The spatial extent of [CH₂CHCHCHCHCHCH₂]⁻ from energy bounds alone

C₇H₉⁻ is the planar all-trans zigzag CH₂–CH–CH–CH–CH–CH–CH₂, numbered 1 to 7 in that order. Its chain bonds lie in the yz plane at ±30° to +y, with the even atoms towards +z, and all its angles are 120°. Its bonds, and their symmetric copies, are C1–C2 = 1.38, C2–C3 = 1.43, C3–C4 = 1.41 and C–H = 1.09 Å. Ĥ is the Coulomb Hamiltonian of 8 π electrons (44 more are frozen) in 7 orbitals: π₁² π₂² π₃² π₄² of Hartree–Fock (RHF) in cc-pVDZ, and the 3 virtual π combinations closest to the STO-3G space. Its rounded integrals define a finite-basis problem, not the continuum one. Energies are in mEh, with totals counted from E(RHF) = −270.234 Eh. The Fock levels are π₁ −287 (23% on C4), π₂ −238 (23% each on C2 and C6), π₃ −152 (24% each on C1 and C7), π₄ −23 (30% each on C3 and C5), π₅ 383 (30% on C4), π₆ 509 (27% each on C2 and C6) and π₇ 594 (26% on C4). Percentages are uncertified weights of orbitals on atoms and, below, of vectors in excitations i → a of the RHF determinant (only the largest are listed).

ψ is the lowest of 254 ¹A₁ states (in C₂v), and A is the spatial extent, Σr² over the 8 active electrons, about the centre of nuclear charge (in a₀²). Operators are projected on these states. Enclose ⟨A⟩ in ψ from the concavity of the lowest energy of Ĥ + λA, using a sharp floor under the second level and these trial states, found anew at each λ in fixed orbitals: Ritz vectors in the Hartree–Fock determinant's Krylov spaces. Bounds are rounded outwards. Widths are taken from the printed bounds; other table entries, intermediate steps and diagnostics use unrounded values.

As exceptions, the worked example's bounds on ⟨A⟩, its δ, each λ* and ratios quoted in the text come from the printed numbers. The Ritz bound U is rounded up, and Temple's L down.

Shell by shell, RHF gives 2×16.509 (π₁) + 2×31.078 (π₂) + 2×32.584 (π₃) + 2×27.762 (π₄) ≈ 215.87. A's spectrum lies between A₋ = 95 and A₊ = 310. With ψ as a trial state, the lowest ¹A₁ level of Ĥ + λ(A − 216) obeys E₀(λ) ≤ E₀(0) + λ(⟨A⟩ − 216). So ⟨A⟩ is enclosed by a Ritz bound U ≥ E₀(0) and Temple's L = E − σ²/(β − E) ≤ E₀(±λ), where E and σ are a trial state's mean energy and spread. β is the second level (at λ = 0, 36% π₄ → π₆) rounded down, and is proved by an untimed Cholesky factorization after lifting the lowest state. λ is in mEh per a₀².

Krylov 4 (4 functions) has U = −58.85. At λ = 1, L = −63.336 − 24.896²/(217 + 63.336) ≈ −65.55, so ⟨A⟩ ≥ 216 + (−65.55 + 58.85)/1 ≈ 209.3. At λ = −1, L = −57.490 − 16.500²/(234 + 57.490) ≈ −58.43, so ⟨A⟩ ≤ 216 + (−58.85 + 58.43)/1 ≈ 215.6.
λ | E | σ | β | L | ⟨A⟩
−5 | −82.80 | 43.8 | 218 | −89.19 | ≤ 222.1
−2 | −59.18 | 18.3 | 237 | −60.32 | ≤ 216.8
−1 | −57.49 | 16.5 | 234 | −58.43 | ≤ 215.6
−0.5 | −57.79 | 17.6 | 231 | −58.86 | ≤ 216.1
−0.2 | −58.34 | 18.7 | 229 | −59.56 | ≤ 219.6
0 | −58.86 | 19.6 | 227 | −60.20 | –
0.2 | −59.50 | 20.5 | 225 | −60.99 | ≥ 205.3
0.5 | −60.71 | 22.1 | 222 | −62.44 | ≥ 208.8
1 | −63.34 | 24.9 | 217 | −65.55 | ≥ 209.3
2 | −70.94 | 30.7 | 202 | −74.40 | ≥ 208.2
5 | −111.76 | 48.6 | 141 | −121.09 | ≥ 203.5

Summed over excited states, the uncertified curvature −E₀″(0) is χ = 2×22.1²/354 (39% π₄ → π₆) + 2×3.65²/400 (42% π₁ → π₅) + 2×7.93²/483 (29% π₄² → π₅²) + … ≈ 3.24. If the uncertainty δ = U − L(0) = 1.35 and χ stayed constant, ±λ would give a width of 2δ/λ + χλ, which is least, 5.9, at λ* = √(2.70/3.24) ≈ 0.91. Of the actual 6.3, rounding aside, about 52% comes from curvature, 34% from the errors of L and the rest from the error of U. Upper bounds E cannot replace L: doing so at λ = ±0.05 would claim [213.01, 213.16], and miss the true 212.88.

For each trial space, trying round λ in a range set by λ*, the excitation gap and A's spread, and with the width in units of 2.99, the distance from RHF's 215.87 to the uncertified true 212.88:
trial | dimension | ms each | δ | λ* | best λ tried | lower | upper | width
RHF | 1 | <0.1 | 210 | 11 | ±5 | 120 | 279 | 53
Krylov 2 | 2 | 0.2 | 22 | 3.7 | ±2 | 194 | 227 | 11
Krylov 4 | 4 | 0.2 | 1.4 | 0.91 | ±1 | 209.3 | 215.6 | 2.1
Krylov 6 | 6 | 0.3 | 0.16 | 0.31 | 0.5, −0.2 | 211.7 | 214.0 | 0.77
Krylov 8 | 8 | 0.4 | 0.010 | 0.079 | ±0.1 | 212.61 | 213.15 | 0.18
Krylov 12 | 12 | 0.5 | 0.00013 | 0.0090 | ±0.01 | 212.853 | 212.913 | 0.020

From Krylov 4 to Krylov 12, δ shrinks 11000-fold and the width 100-fold. The RHF value, 215.8678, is first excluded by Krylov 4, and Krylov 12 proves that correlation in this space lowers ⟨A⟩ by 2.954 to 3.015 a₀². Of the uncertified shift, −2.99, changes of occupation (chiefly π₂ −0.036, π₃ −0.051, π₄ −0.041, π₅ +0.072 and π₆ +0.048) supply −0.62. The other −2.37 is off-diagonal, A_pq times the density matrix, with its largest terms from π₃–π₅ (2×13.7×(−0.0575) ≈ −1.6) and π₂–π₄ (2×16.0×(−0.0121) ≈ −0.39).

Varying C3–C4, with new orbitals, Krylov 12 gives:
C3–C4 | RHF value | β − U | δ | λ | lower | upper
1.20 Å | 193.41 | 302 | 0.00010 | ±0.01 | 190.939 | 190.987
1.41 Å | 215.87 | 286 | 0.00013 | ±0.01 | 212.853 | 212.913
1.60 Å | 237.88 | 265 | 0.00023 | ±0.01 | 234.228 | 234.313
1.70 Å | 250.27 | 254 | 0.00033 | ±0.01 | 246.18 | 246.30

So ⟨A⟩ rises at each step from 1.20 Å to 1.70 Å.